Low levels of a potential that changes its power, bounded by tangent power laws

In the continuum in three dimensions, H = −∇² + V(r) (ħ = 1, mass ½), with V(r) = 4(1 + r²)^(3/4). A level (n,ℓ) has n radial nodes and angular momentum ℓ. Bound (0,0), (0,1), (1,0), (0,2), (0,3), (1,2), (2,1), (1,3) and (3,0), with errors relative to each level's kinetic energy.

Bounds are rounded outwards (lower ones down, upper ones up). Errors and gaps come from the printed numbers.

Here V′ = 6r/(1 + r²)^(1/4) is positive, and V″ = 3(2 + r²)/(1 + r²)^(5/4). If V is a convex function of h(r), each tangent c + a h lies below V and bounds every level from below, by min–max. Concavity gives upper bounds. Any contact radius t is valid. The tables round the best t, and give the tangent's a and c, the level in the potential a h, and the bound that results. Errors are measured from the middle of the node count's intervals, in the last table.

For h = −1/r, rV″ + 2V′ = 3r(6 + 5r²)/(1 + r²)^(5/4) is positive, so V is convex in h. Then a = 6t³/(1 + t²)^(1/4) and c = 2(2 + 5t²)/(1 + t²)^(1/4). The Coulomb levels give E ≥ c − 0.25a²/N², with N = n + ℓ + 1. This is best where t³V′ = 6t⁴/(1 + t²)^(1/4) equals 2N².
level | N | t | a | c | level of a h | lower | error
(0,0) | 1 | 0.78 | 2.528 | 8.954 | −1.598 | 7.35 | 66%
(0,1) | 2 | 1.13 | 7.0478 | 13.651 | −3.104 | 10.54 | 38%
(1,0) | 2 | 1.13 | 7.0478 | 13.651 | −3.104 | 10.54 | 86%
(0,2) | 3 | 1.41 | 12.793 | 18.164 | −4.546 | 13.61 | 27%
(0,3) | 4 | 1.65 | 19.404 | 22.480 | −5.883 | 16.59 | 21%
(1,2) | 4 | 1.65 | 19.404 | 22.480 | −5.883 | 16.59 | 52%
(2,1) | 4 | 1.65 | 19.404 | 22.480 | −5.883 | 16.59 | 76%
(1,3) | 5 | 1.87 | 26.943 | 26.760 | −7.259 | 19.50 | 44%
(3,0) | 4 | 1.65 | 19.404 | 22.480 | −5.883 | 16.59 | 94%

For h = r², rV″ − V′ = −3r³/(1 + r²)^(5/4) is negative, so V is concave in h. Then a = 3/(1 + t²)^(1/4) and c = (4 + t²)/(1 + t²)^(1/4). The oscillator gives E ≤ c + M√a, with M = 4n + 2ℓ + 3. This is best where t³V′ = 6t⁴/(1 + t²)^(1/4) equals 0.5M².
level | M | t | a | c | level of a h | upper | error
(0,0) | 3 | 0.97 | 2.5417 | 4.1861 | 4.7828 | 8.969 | 3.7%
(0,1) | 5 | 1.28 | 2.354 | 4.424 | 7.671 | 12.10 | 3.1%
(1,0) | 7 | 1.53 | 2.2190 | 4.690 | 10.427 | 15.12 | 5.2%
(0,2) | 7 | 1.53 | 2.2190 | 4.690 | 10.427 | 15.12 | 2.5%
(0,3) | 9 | 1.76 | 2.1086 | 4.989 | 13.069 | 18.06 | 2.1%
(1,2) | 11 | 1.97 | 2.01835 | 5.302 | 15.628 | 20.93 | 4.6%
(2,1) | 13 | 2.2 | 1.9298 | 5.687 | 18.059 | 23.75 | 5.9%
(1,3) | 13 | 2.2 | 1.9298 | 5.687 | 18.059 | 23.75 | 4.3%
(3,0) | 15 | 2.3 | 1.8943 | 5.866 | 20.645 | 26.52 | 6.6%

For h = r^(3/2), rV″ − V′/2 = 3r/(1 + r²)^(5/4) is positive, so V is convex in h. Then a = 4√t/(1 + t²)^(1/4) and c = 4/(1 + t²)^(1/4). By scaling, E ≥ c + ε a^(4/7), where ε is a node-count bound for −∇² + r^(3/2).
level | ε | t | a | c | level of a h | lower | error
(0,0) | 2.708 | 0.95 | 3.3196 | 3.406 | 5.375 | 8.78 | 4.4%
(0,1) | 4.2508 | 1.26 | 3.54014 | 3.1538 | 8.7538 | 11.907 | 2.0%
(1,0) | 5.5856 | 1.5 | 3.6487 | 2.979 | 11.703 | 14.68 | 3.6%
(0,2) | 5.7051 | 1.52 | 3.65605 | 2.9654 | 11.9670 | 14.932 | 1.2%
(0,3) | 7.1 | 1.75 | 3.72718 | 2.8175 | 15.0578 | 17.875 | 0.75%
(1,2) | 8.3107 | 1.93 | 3.76912 | 2.713 | 17.739 | 20.45 | 1.7%
(2,1) | 9.5209 | 2.1 | 3.8008 | 2.623 | 20.419 | 23.04 | 2.2%
(1,3) | 9.6236 | 2.1 | 3.8008 | 2.623 | 20.639 | 23.26 | 1.3%
(3,0) | 10.731 | 2.3 | 3.8306 | 2.526 | 23.117 | 25.64 | 2.3%

A validated node count gives the true levels. They are shown with the gap between the best bounds above, the uncertified kinetic energy and mean radius, and the local power 1 + rV″/V′ there:
level | E between | envelope gap | ⟨T⟩ | ⟨r⟩ | power
(0,0) | 8.8822 and 8.8823 | 8.1% | 2.33 | 0.904 | 1.78
(0,1) | 11.9838 and 11.9839 | 5.1% | 3.76 | 1.22 | 1.70
(1,0) | 14.859 and 14.860 | 8.7% | 5.04 | 1.41 | 1.67
(0,2) | 14.9919 and 14.9920 | 3.7% | 5.13 | 1.49 | 1.66
(0,3) | 17.9232 and 17.9233 | 2.9% | 6.46 | 1.72 | 1.63
(1,2) | 20.580 and 20.581 | 6.3% | 7.61 | 1.86 | 1.61
(2,1) | 23.229 and 23.230 | 8.1% | 8.77 | 2.01 | 1.60
(1,3) | 23.371 and 23.372 | 5.5% | 8.85 | 2.06 | 1.60
(3,0) | 25.867 and 25.868 | 8.9% | 9.92 | 2.15 | 1.59

Of the eight steps between these levels in order of energy, the envelopes prove (0,0) < (0,1), (0,1) < (1,0), (0,2) < (0,3), (0,3) < (1,2), (1,2) < (2,1) and (1,3) < (3,0). Convexity in −1/r itself (Baumgartner–Grosse–Martin) puts (1,0) above (0,1), (1,2) above (0,3), (2,1) above (1,2) and (3,0) above (2,1), in fact by 2.9, 2.7, 2.6 and 2.6. Concavity in r² puts (1,0) below (0,2) and (2,1) below (1,3), in fact by 0.13 and 0.14.